A particle in a convex pentagon

The vertices are A(0, 0), B(4, 0), C(5, 1), D(4, 2) and E(0, 2). Bound the lowest eigenvalue λ of the continuum −∇² with hard walls.

Bounds are rounded outwards (lower ones down, upper ones up), and mean energies are rounded up. Gaps and errors come from the printed bounds.

Each side has a linear function d that vanishes on it, and a point's distance from it is d/|∇d|.

side | function | length | value at (2, 1) | length/distance
AB | d₁ = y | 4 | 1 | 4
BC | d₂ = y + 4 − x | √2 | 3 | 2/3
CD | d₃ = 6 − x − y | √2 | 3 | 2/3
DE | d₄ = 2 − y | 4 | 1 | 4
EA | d₅ = x | 2 | 2 | 1

The area is S = 9, the perimeter P = 12.8284, and the last column adds up to Q = 10.333. As d₁ + d₄ = 2, the inradius is R ≤ 2/(1 + 1) ≤ 1.000. With j = 2.4048255… the first zero of J₀, the classical inequalities for convex regions give:

name | inequality | bound
Hersch | λ ≥ (π/2R)² | 2.467
Makai | λ ≥ (πP/4S)² | 1.253
Faber–Krahn | λ ≥ πj²/S | 2.018
Pólya–Szegő | λ ≤ j²Q/2S | 3.320
Pólya | λ ≤ (πP/2S)² | 5.014

Next, |∇ψ|² = (∂yψ)² + (∂xψ)². The longest chords in these directions are 2×(0, 1) (between E and A) and 5×(1, 0) (between C and (0, 1)). On a chord t×v, the squared derivative along v costs at least π²/t², so λ ≥ π²(1/4 + 1/25) ≥ 2.862.

Barta's bound is the infimum of −∇²φ/φ for a positive φ. With φ = d₁ d₄ d₅^0.5 that ratio is

0.25/d₅² + 2/(d₁d₄).

Exact Bernstein coefficients on 6 triangles show it to be at least 2. At (4.9992, 1.0002), where d = (1.0002, 0.001, 0.0006, 0.9998, 4.9992), it is 2.010. This bound is below Hersch's.

Crouzeix–Raviart elements prove λ₂ ≥ 4.36, so Temple's bound is mean − variance/(4.36 − mean). The trial states are d₁d₂d₃d₄d₅ times a polynomial. The mean energy and variance below belong to the polynomial that is best for Temple, and Rayleigh's upper bound has its own.

degree | terms | mean | variance | Temple | Rayleigh | gap/Rayleigh | time
0 | 1 | 3.066 | 0.871 | 2.392 | 3.066 | 22% | 4 ms
1 | 3 | 2.992 | 0.723 | 2.463 | 2.970 | 17% | 5 ms
2 | 6 | 3.210 | 0.4543 | 2.814 | 2.964 | 5.1% | 6 ms
4 | 15 | 3.24822 | 0.34602 | 2.936 | 2.956 | 0.68% | 10 ms
6 | 28 | 3.264 | 0.355 | 2.940 | 2.953 | 0.44% | 20 ms
8 | 45 | 3.255 | 0.347 | 2.940 | 2.95169 | 0.40% | 30 ms

Lehmann–Goerisch with 411 quintic finite-element functions gives 2.951060 ≤ λ ≤ 2.951064. Measured from the latter, Temple's error at degree 8 is about 18 times Rayleigh's. At D, with 135.0°, ψ grows as r^1.33, but these polynomials as r².